Two electrons in an elliptic quantum dot in a magnetic field

Two electrons in a trap with frequencies 1 and 1.8, and a magnetic field of cyclotron frequency 1, have the relative Hamiltonian H = p² + ¼[1.25x² + 3.49y²] − 0.5L + λ/r on ℝ², in oscillator units, with λ = 9 and L the angular momentum. E₁ ≤ E₂ ≤ … are its triplet levels that are odd under inversion.

Bounds, including ρ, are rounded outwards (lower ones down, upper ones up), and the starting bound on E₉ is lowered by a further 0.001. Gaps come from the printed numbers.

At λ = 0 the modes have frequencies ½[√(2.8² + 1²) ∓ √(0.8² + 1²)], so the levels 0.846294(i + ½) + 2.126919(j + ½), with i + j odd, begin with 2.3329 at (1, 0), 3.6135 at (0, 1), 4.0255 at (3, 0), 5.3061 at (2, 1), 5.7181 at (5, 0), 6.5867 at (1, 2), 6.9987 at (4, 1), 7.4107 at (7, 0) and 7.8674 at (0, 3). The tangent 9/r ≥ 13.5/2.75 − 4.5r²/2.75³ takes 0.8655 off each squared trap frequency, leaving modes 0.3058 and 1.8481. So E₁ ≥ 6.291 from 4.9091 + 1.5 × 0.3058 + 0.5 × 1.8481 and E₂ ≥ 6.903 from 4.9091 + 3.5 × 0.3058 + 0.5 × 1.8481.

Trial functions are rᵏ exp(ilθ) exp(−0.35r²), with θ the angle from the x axis and |l| ≤ k ≤ D. H sends rᵏ to (l² − k²)rᵏ⁻² + λrᵏ⁻¹ + (1.4k + 1.4 − 0.5l)rᵏ + (0.3825 − 0.56 cos²θ)rᵏ⁺², and between l = −1, 1 and 3, cos²θ has diagonal 1/2, 1/2, 1/2 and couplings 1/4 and 1/4.

Levels rise with λ, and if Eₙ₊₁ ≥ ρ, a state with mean η < ρ and variance σ² proves Eₙ ≥ η − σ²/(ρ − η). So start from E₉ ≥ 7.866, and raise λ while the Ritz value of E₈ (D = 28) stays under that.
λ | Ritz values just below η | η − σ²/(ρ − η) | from here on
1 | 5.85, 6.12, 7.18, 7.46 | 7.7556 − (1.5×10⁻⁸)/(7.866 − 7.7556) | E₈ ≥ 7.755
1.5 | 4.79, 6.11, 6.32, 7.46 | 7.6867 − (1.2×10⁻¹⁰)/(7.755 − 7.6867) | E₇ ≥ 7.686
1.75 | 4.84, 4.93, 6.24, 6.42 | 7.5940 − (1.3×10⁻¹¹)/(7.686 − 7.5940) | E₆ ≥ 7.593
4.25 | 4.81, 6.02, 6.46, 7.35 | 7.49301 − (2.14×10⁻¹⁰)/(7.593 − 7.49301) | E₅ ≥ 7.493
4.25 | 4.81, 6.02, 6.46 | 7.3534 − (3.8×10⁻¹⁰)/(7.493 − 7.3534) | E₄ ≥ 7.353
5.75 | 5.50, 6.67 | 7.2822 − (1.5×10⁻¹¹)/(7.353 − 7.2822) | E₃ ≥ 7.282
7 | 6.04 | 7.1888 − (3.2×10⁻¹¹)/(7.282 − 7.1888) | E₂ ≥ 7.188

At λ = 9, take ρ = 7.188. The same inequality, Temple's, now bounds E₁ from the unrounded η and σ². E₁'s gap is relative to its Coulomb shift 4.51.
D | functions | E₁ | σ² for E₁ | gap | time
4 | 12 | [3.92, 7.04] | 0.47 | 69% | 10 ms
6 | 24 | [6.42, 6.89] | 0.14 | 10% | 10 ms
8 | 40 | [6.74, 6.85] | 0.034 | 2.4% | 20 ms
12 | 84 | [6.8364, 6.8389] | 0.00083 | 0.055% | 40 ms
16 | 144 | [6.838700, 6.838727] | 9.0×10⁻⁶ | 0.00060% | 70 ms
24 | 312 | [6.838725521, 6.838725522] | 3.3×10⁻¹⁰ | 2.2×10⁻⁸% | 0.20 s
For E₁ alone, ρ = 6.903 would have served too. E₁'s trial state has weights 0.0002, 0.0062, 0.1037, 0.4741, 0.3205, 0.0812, 0.0125, 0.0014, 0.0001 in l = −5, −3, −1, 1, 3, 5, 7, 9, 11, and under 0.0001 in each other l.